Concavity in a coupling for the Bose–Hubbard model on a triangle

The bonds ⟨ij⟩ are 1–2, 1–3, 2–3. N bosons have H = −Σ t(bᵢ†bⱼ + bⱼ†bᵢ) + Σ U nᵢ(nᵢ − 1)/2. Bound the lowest eigenvalue E(U) over the whole range given, and at its midpoint the ground-state mean O of dH/dU, which is Σ nᵢ(nᵢ − 1)/2.
  (a) N = 4; t = 1; 10 ≤ U ≤ 14
  (b) N = 4; t = 1; 3 ≤ U ≤ 5

Bounds are rounded outwards (lower ones down, upper ones up). Percentages come from the rounded numbers as printed.

(a) Use the symmetric wavefunction ψ of the N positions, labelled by the sites' occupations. A hop from a site with n bosons then carries a factor n. No off-diagonal element is positive, so by Perron–Frobenius some ground state is nonnegative and has every symmetry. Up to the site permutations (1 2 3) and (1 2), the amplitudes (with their weights) are ψ₁ on 400 (3), ψ₂ on 310 (24), ψ₃ on 220 (18), ψ₄ on 211 (36). The weight w counts the configurations that share an amplitude, times N!/Π nᵢ!. H is symmetric for the squared norm Σ wψ², and ⟨H⟩ = Σ wψ(Hψ)/Σ wψ². On the amplitudes, H acts as
  (Hψ)₁ = 6Uψ₁ − 8ψ₂
  (Hψ)₂ = −ψ₁ + (−1 + 3U)ψ₂ − 3ψ₃ − 3ψ₄
  (Hψ)₃ = −4ψ₂ + 2Uψ₃ − 4ψ₄
  (Hψ)₄ = −2ψ₂ − 2ψ₃ + (−4 + U)ψ₄

For any positive ψ, the lowest level is a weighted average of the entry-by-entry ratios Hψ/ψ, as the overlap of ψ with that nonnegative ground state shows. So the least ratio is a lower bound (Barta). Barta's bound at the two ends:
  at U = 10, ψ = (2, 8, 15, 48) gives Hψ = (56, 41, 76, 242) and E ≥ 121/24 ≥ 5.04
  at U = 14, ψ = (1, 3, 6, 25) gives Hψ = (60, 29, 56, 232) and E ≥ 9.28
A minimum of linear functions is concave, so in between E lies above the chord through these bounds: E ≥ −5.56 + 1.06U.

The trial state (0, 2, 4, 15) gives
  E ≤ [−2832 − 4896 − 38880 + (288 + 576 + 8100)U]/(96 + 288 + 8100) = (−46608 + 8964U)/8484,
so 7.160 ≤ E(12) ≤ 7.19. The midpoint's ground state is a trial state at both ends, so E(midpoint ± s) ≤ E(midpoint) ± sO. Thus (9.28 − 7.19)/2 ≤ O ≤ (7.19 − 5.04)/2, or 1.045 ≤ O ≤ 1.075. Numerically (uncertified) E(12) ≈ 7.184 and O ≈ 1.059, so the range is 2.8% of |O|.

(b) Now
  (Hψ)₁ = 6Uψ₁ − 8ψ₂
  (Hψ)₂ = −ψ₁ + (−1 + 3U)ψ₂ − 3ψ₃ − 3ψ₄
  (Hψ)₃ = −4ψ₂ + 2Uψ₃ − 4ψ₄
  (Hψ)₄ = −2ψ₂ − 2ψ₃ + (−4 + U)ψ₄

Barta's bound at the two ends:
  at U = 3, ψ = (2, 5, 7, 11) gives Hψ = (−4, −16, −22, −35) and E ≥ −16/5 = −3.2
  at U = 5, ψ = (5, 17, 27, 54) gives Hψ = (14, −10, −14, −34) and E ≥ −17/27 ≥ −0.63
The chord gives E ≥ −7.055 + 1.285U.

The trial state (1, 4, 6, 11) gives
  E ≤ [−96 − 5376 − 6480 − 25344 + (18 + 1152 + 1296 + 4356)U]/(3 + 384 + 648 + 4356) = (−37296 + 6822U)/5391,
so −1.915 ≤ E(4) ≤ −1.85. The ends then give (−0.63 + 1.85) ≤ O ≤ (−1.85 + 3.2), or 1.220 ≤ O ≤ 1.350. Numerically E(4) ≈ −1.858 and O ≈ 1.277, so the range is 10% of |O|.